The best shape of cluster for the spinless t–V model on the square lattice of staggered dimers at n = 1/2

Spinless fermions move on an infinite two-dimensional lattice with sites A and B in each cell. Each cell's bonds, with the far end's cell offset in brackets, are of three types:
  α (dimers): A–B, with t = 1, V = 2
  β (between dimers): B–A(1,0), B–A(0,1), with t = 0.8, V = 1.6
  γ (between dimers): B–A(1,1), with t = 0.8, V = 1.6
Each site has four bonds.

  H = Σ_bonds [−t T_ij + V q_i q_j],

with T_ij = c†_i c_j + h.c. and q_i = n_i − ½. There are n = 1/2 fermions per site, or 1 per cell, and e is the ground-state energy per site.

Which of these clusters of nine sites gives the highest lower bound on e? Sites are named by position, so B10 is site B of cell (1,0).
  (a) A02 B02 A03 B11 A12 A13 B20 A21 A22
  (b) A01 B01 A02 A10 B10 A11 A12 B12 A21
  (c) B01 A02 B10 B11 A12 B20 A21 B21 A31
  (d) A00 B00 B01 A02 B02 B10 A11 B11 A21
  (e) A02 B02 A03 B10 A11 B11 A12 B12 A22
  (f) A00 B00 A01 B01 B10 A11 B11 A21 A22
  (g) A00 B00 A01 B01 A02 B02 A11 B11 A12
  (h) A00 B00 A01 B01 A10 B10 A11 B11 A12
  (i) B00 A01 B01 A10 B10 A11 B11 A12 A21

Bounds are rounded outwards (lower ones down, upper ones up). Gaps come from the printed numbers.

Averaging a ground state over the lattice's symmetries keeps its energy and gives equivalent terms equal means. All sites are equivalent. So if a cluster operator h has the same total coefficient, for each type of term, as one cell of H, then 2e = ⟨h⟩, which is at least the lowest level λ of h over all sectors of particle number. Particle–hole symmetry makes a chemical potential unnecessary. A cluster's means refer to the lowest state of h, or to a mixture if there are several. A cell has one α bond, two β bonds and one γ bond, so with the sites numbered as listed, equal weights are:
cluster | bonds | shape | weight of a bond (α, β, γ) | of a site
(a) | α 12, β 23 25 45 48 78, γ 26 49 | tree | 1, 2/5, 1/2 | 2/9
(b) | α 12 45 78, β 23 26 56, γ 27 59 | tree | 1/3, 2/3, 1/2 | 2/9
(c) | α 78, β 12 45 47 67 89, γ 15 37 69 | 4-ring, five dangling sites | 1, 2/5, 1/3 | 2/9
(d) | α 12 45 78, β 34 37 67 89, γ 27 69 | 4-ring, five dangling sites | 1/3, 1/2, 1/2 | 2/9
(e) | α 12 56 78, β 23 27 45 67 89, γ 69 | 4-ring, five dangling sites | 1/3, 2/5, 1 | 2/9
(f) | α 12 34 67, β 23 46 56 78, γ 26 58 79 | two 4-rings, two dangling sites | 1/3, 1/2, 1/3 | 2/9
(g) | α 12 34 56 78, β 23 45 47 69 89, γ 27 49 | three 4-rings, one dangling site | 1/4, 2/5, 1/2 | 2/9
(h) | α 12 34 56 78, β 23 25 47 67 89, γ 27 49 | three 4-rings, one dangling site | 1/4, 2/5, 1/2 | 2/9
(i) | α 23 45 67, β 12 14 36 56 78 79, γ 16 38 59 | four 4-rings | 1/3, 1/3, 1/3 | 2/9

Upper bounds come from trial states. Uncorrelated sites, filled at random, have energy 0. A Hartree–Fock state (densities that differ by up to 0.84 on equivalent sites) gives e ≤ −1.1008. Separate strips holding 9/10 of the bonds, in matrix-product states of bond dimension 50, give e ≤ −1.0769. A gap is the distance from a lower bound to −1.1008, relative to the energy 1.1008 gained over the uncorrelated sites.

N lists the particle numbers in one optimal mixture, with uncertified probabilities.
cluster | equal weights | optimized weights | gap | N | seconds
(a) | −1.4955 | −1.2696 | 15% | 2 (0.057), 3 (0.413), 4 (0.029), 5 (0.029), 6 (0.413), 7 (0.057), others (0.002) | 0.4
(b) | −1.3805 | −1.2552 | 14% | 2 (0.006), 3 (0.485), 4 (0.009), 5 (0.009), 6 (0.485), 7 (0.006) | 0.4
(c) | −1.5130 | −1.2419 | 13% | 2 (0.007), 3 (0.097), 4 (0.396), 5 (0.396), 6 (0.097), 7 (0.007) | 0.5
(d) | −1.4144 | −1.2260 | 11% | 3 (0.08), 4 (0.42), 5 (0.42), 6 (0.08) | 0.5
(e) | −1.4951 | −1.2888 | 17% | 3 (0.02), 4 (0.48), 5 (0.48), 6 (0.02) | 0.4
(f) | −1.3331 | −1.1950 | 8.6% | 3 (0.02), 4 (0.48), 5 (0.48), 6 (0.02) | 0.5
(g) | −1.2513 | −1.1886 | 8.0% | 3 (0.01), 4 (0.49), 5 (0.49), 6 (0.01) | 0.5
(h) | −1.2499 | −1.1796 | 7.2% | 4 (0.50), 5 (0.50) | 0.4
(i) | −1.2502 | −1.1730 | 6.6% | 4 (0.50), 5 (0.50) | 0.3

Cluster (i) is best after optimization, while with equal weights (h) is best. Reweighting helps (c) most, by 0.2711.

The weights of (e) round to
  h = −0.1 T_12 − 0.42 T_56 − 0.48 T_78 − 0.1 T_23 − 0.19 T_27 − 0.13 T_45 − 0.76 T_67 − 0.42 T_89 − 0.8 T_69 + 0.15 q_1 q_2 + 1.5 q_5 q_6 + 0.35 q_7 q_8 + 0.07 q_2 q_3 + 0.73 q_2 q_7 − 0.07 q_4 q_5 + 2.5 q_6 q_7 − 0.03 q_8 q_9 + 1.6 q_6 q_9.
With 0, 1, 2, … fermions the lowest levels are about 1.70, −1.78, −2.28, −2.578, −2.578, −2.578, −2.578, −2.28, −1.78, 1.70. The proved minimum gives e ≥ −2.5777/2 ≥ −1.2889. A separate certificate, not shown, has less rounded coefficients, and its own minimum over all particle numbers gives −1.2888.

The weights of (h) round to
  h = −0.18 T_12 − 0.16 T_34 − 0.16 T_56 − 0.5 T_78 − 0.18 T_23 − 0.17 T_25 − 0.54 T_47 − 0.49 T_67 − 0.22 T_89 − 0.63 T_27 − 0.17 T_49 − 0.05 q_1 q_2 − 0.12 q_3 q_4 − 0.1 q_5 q_6 + 2.27 q_7 q_8 + 0.09 q_2 q_3 + 0.44 q_2 q_5 + 1.68 q_4 q_7 + 1.01 q_6 q_7 − 0.02 q_8 q_9 + 1.53 q_2 q_7 + 0.07 q_4 q_9.
The levels are about 1.70, −1.97, −2.22, −2.31, −2.359, −2.359, −2.31, −2.22, −1.97, 1.70. The proved minimum gives e ≥ −2.3593/2 ≥ −1.1797. A separate certificate with less rounded coefficients gives −1.1796.

For (i), h is the sum over rows of the coefficient times the average of the operators.
operators | equal share | mean at equal shares (uncertified) | optimized coefficient, rounded
T_ij on α bonds, total −1:
  T_23, T_45 | 2/3 | 0.56 | −0.3
  T_67 | 1/3 | 0.40 | −0.7
T_ij on β bonds, total −1.6:
  T_12, T_14 | 1/3 | 0.39 | −0.3
  T_36, T_56 | 1/3 | 0.17 | −0.96
  T_78, T_79 | 1/3 | 0.40 | −0.34
T_ij on γ bonds, total −0.8:
  T_16 | 1/3 | 0.31 | −0.51
  T_38, T_59 | 2/3 | 0.43 | −0.29
q_i q_j on α bonds, total 2:
  q_2 q_3, q_4 q_5 | 2/3 | −0.19 | 0.33
  q_6 q_7 | 1/3 | −0.18 | 1.67
q_i q_j on β bonds, total 3.2:
  q_1 q_2, q_1 q_4 | 1/3 | −0.17 | −0.25
  q_3 q_6, q_5 q_6 | 1/3 | −0.14 | 3.34
  q_7 q_8, q_7 q_9 | 1/3 | −0.17 | 0.11
q_i q_j on γ bonds, total 1.6:
  q_1 q_6 | 1/3 | −0.17 | 1.57
  q_3 q_8, q_5 q_9 | 2/3 | −0.18 | 0.03
The levels are about 1.70, −2.02, −2.13, −2.25, −2.346, −2.346, −2.25, −2.13, −2.02, 1.70. The proved minimum gives e ≥ −2.3460/2 = −1.1730. Equal weights let ⟨T_78⟩ exceed ⟨T_36⟩ by 0.23, and the optimum brings both to about 0.24.

The gap 0.0722 of (i) splits among the terms of H by the difference of their uncertified means:
term | coefficient per site | mean in the bound | in the best trial state | part of the gap
T_ij on α bonds | −0.5 | 0.49845 | 0.33805 | 0.0802
T_ij on β bonds | −0.8 | 0.24088 | 0.23024 | 0.0085
T_ij on γ bonds | −0.4 | 0.39907 | 0.23022 | 0.0675
q_i q_j on α bonds | 1 | −0.19040 | −0.20361 | −0.0132
q_i q_j on β bonds | 1.6 | −0.15136 | −0.18829 | −0.0591
q_i q_j on γ bonds | 0.8 | −0.17351 | −0.18829 | −0.0118
These approximate parts add up to 0.0721.

Two shapes can share H, each adding its own λ. Pairing (i) with (h) gives −1.1713, and pairing it with (a), (b), (c), (d), (e), (f) or (g) gains nothing at this precision.

Result: −1.1713 ≤ e ≤ −1.1008, a gap of 6.4%. The lower bound comes from pairing (i) with (h), by a separate certificate that is not shown.

With V set to zero, the optimized bounds become (a) −0.8545, (b) −0.8545, (c) −0.8545, (d) −0.8545, (e) −0.8684, (f) −0.8126, (g) −0.8126, (h) −0.8106 and (i) −0.7959, so the lead is unchanged.